Exact dimer ground states of a spin-(½, ½, 3/2, 3/2, ½) chain with two dimers and a lone spin per cell

Each cell n ∈ ℤ has spins aₙ, bₙ, cₙ, dₙ and fₙ of lengths ½, ½, 3/2, 3/2 and ½ (ħ = 1), in that order. With Tₙ = aₙ + bₙ and Uₙ = cₙ + dₙ,

H = D + λV, D = Σₙ [0.5 Tₙ² + 0.5 Uₙ²], V = Σₙ [dₙ·Tₙ₊₁ + cₙ·Tₙ + fₙ·Tₙ + aₙ₊₁·Tₙ].

Singlets on these dimers have energy 0. Bracket the range −λ₋ ≤ λ ≤ λ₊ in which no state is lower.

Bounds are rounded outwards (lower ones down, upper ones up), but values after ≈ are rounded to the nearest. Percentages come from the printed bounds.

If C is a spin, or a sum of spins, outside a dimer of total spin T, and has length at most ℓ, then −r T²/2 ≤ C·T ≤ ℓ T²/2, with r = 1 for ℓ = ½ and ℓ + 1 otherwise, the triplet being the worst case. H ≥ 0 as long as each dimer's term in D pays for its terms in λV.

For λ > 0, the terms of V, grouped by dimer, obey (dₙ₋₁ + cₙ + fₙ + aₙ₊₁)·Tₙ ≥ −5 Tₙ²/2, so λ₊ ≥ 1/5. H is also the sum of the translates of

0.375 T₁² + 0.125 T₂² + 0.5 U₁² + λ[d₁·T₂ + c₁·T₁ + f₁·T₁ + a₂·T₁],

which on a₁…b₂ first turns negative at |λ| = 0.2721 for total spin ½, 0.3240 for 3/2, 0.7944 for 5/2 and 2.2351 for 7/2 (and no sooner for any other), so λ₊ ≥ 0.272.

Any state with ⟨λV⟩ < 0 wins once |λ| > ⟨D⟩/|⟨V⟩|. Trial states that gained little or nothing are left out. As a product state that repeats every two cells, couple b₁ + d₁ (spin 2) with c₁ to total spin ½, pointing up, so that ⟨b₁·c₁⟩ = −9/8, ⟨c₁·d₁⟩ = −27/8, ⟨bᶻ₁⟩ = 1/4, ⟨dᶻ₁⟩ = 3/4 and ⟨cᶻ₁⟩ = −1/2; likewise b₂ + d₂ with c₂, pointing down; point a₁, f₂ up and f₁, a₂ down. Per cell this has ⟨D⟩ = 5/4 and ⟨V⟩ = −43/16, so λ₊ ≤ 20/43 ≈ 0.4651. The best state of a finite run, with singlets and unpolarized lone spins elsewhere, gives λ₊ ≤ 0.4529 on a₁…b₂ (total spin ½) and 0.3943 on c₁…f₂. Matrix-product states of bond dimension χ give λ₊ ≤ 1.5232/4.2924 ≤ 0.3549 (χ = 4), 1.2823/4.0253 ≤ 0.3186 (χ = 8), 1.1862/3.7906 ≤ 0.313 (χ = 16) and 1.1757/3.7742 ≤ 0.3116 (χ = 32). The shares printed above for a₁…b₂ are rounded, so its optimized bound below is higher. Sharing each term among its copies in a cluster, equally or optimally, gives these lower bounds on λ₊:

best cluster tried of each length | equal shares | optimized | short of 0.3116 by | time
a₁…b₂ | 0.254 | 0.273 | 12% | 0.03 s
a₁…c₂ | 0.254 | 0.273 | 12% | 0.2 s
d₁…b₃ | 0.198 | 0.284 | 8.9% | 0.7 s

So 0.284 ≤ λ₊ ≤ 0.3116. The lower bound comes from the row d₁…b₃, and the upper from the state with χ = 32, by separate certificates that are not printed.

For λ < 0, the terms of −V, grouped by dimer, obey −(dₙ₋₁ + cₙ + fₙ + aₙ₊₁)·Tₙ ≥ −4 Tₙ²/2, so λ₋ ≥ 1/4.

As a product state that repeats every two cells, couple a₁ with b₁ to a singlet, so that ⟨a₁·b₁⟩ = −3/4; couple d₁ + a₂ (spin 2) with c₁ to total spin ½, pointing up, so that ⟨c₁·d₁⟩ = −27/8, ⟨c₁·a₂⟩ = −9/8, ⟨dᶻ₁⟩ = 3/4, ⟨aᶻ₂⟩ = 1/4 and ⟨cᶻ₁⟩ = −1/2; couple b₂ + c₂ (spin 2) with d₂ to total spin ½, pointing up, so that ⟨b₂·d₂⟩ = −9/8, ⟨c₂·d₂⟩ = −27/8, ⟨bᶻ₂⟩ = 1/4, ⟨cᶻ₂⟩ = 3/4 and ⟨dᶻ₂⟩ = −1/2; point f₁, f₂ up. Per cell this has ⟨D⟩ = 25/32 and ⟨V⟩ = 17/16, so λ₋ ≤ 25/34 ≈ 0.7353. Finite runs give λ₋ ≤ 0.7155 on a₁…f₁ (total spin 3/2), 0.6015 on c₁…d₂ and 0.5055 on c₁…f₂. Matrix-product states give λ₋ ≤ 1.1166/2.2442 ≤ 0.4976 (χ = 4), 0.8312/1.7935 ≤ 0.4635 (χ = 8), 0.5383/1.1941 ≤ 0.4508 (χ = 16) and 0.6102/1.3594 ≤ 0.4489 (χ = 32). Clusters give these lower bounds on λ₋:

best cluster tried of each length | equal shares | optimized | short of 0.4489 by | time
a₁…b₂ | 0.357 | 0.422 | 6.0% | 0.05 s
a₁…c₂ | 0.365 | 0.422 | 6.0% | 0.2 s
a₁…d₂ | 0.393 | 0.423 | 5.8% | 3 s

So 0.423 ≤ λ₋ ≤ 0.4489. The lower bound comes from the row a₁…d₂, and the upper from the state with χ = 32, by separate certificates that are not printed.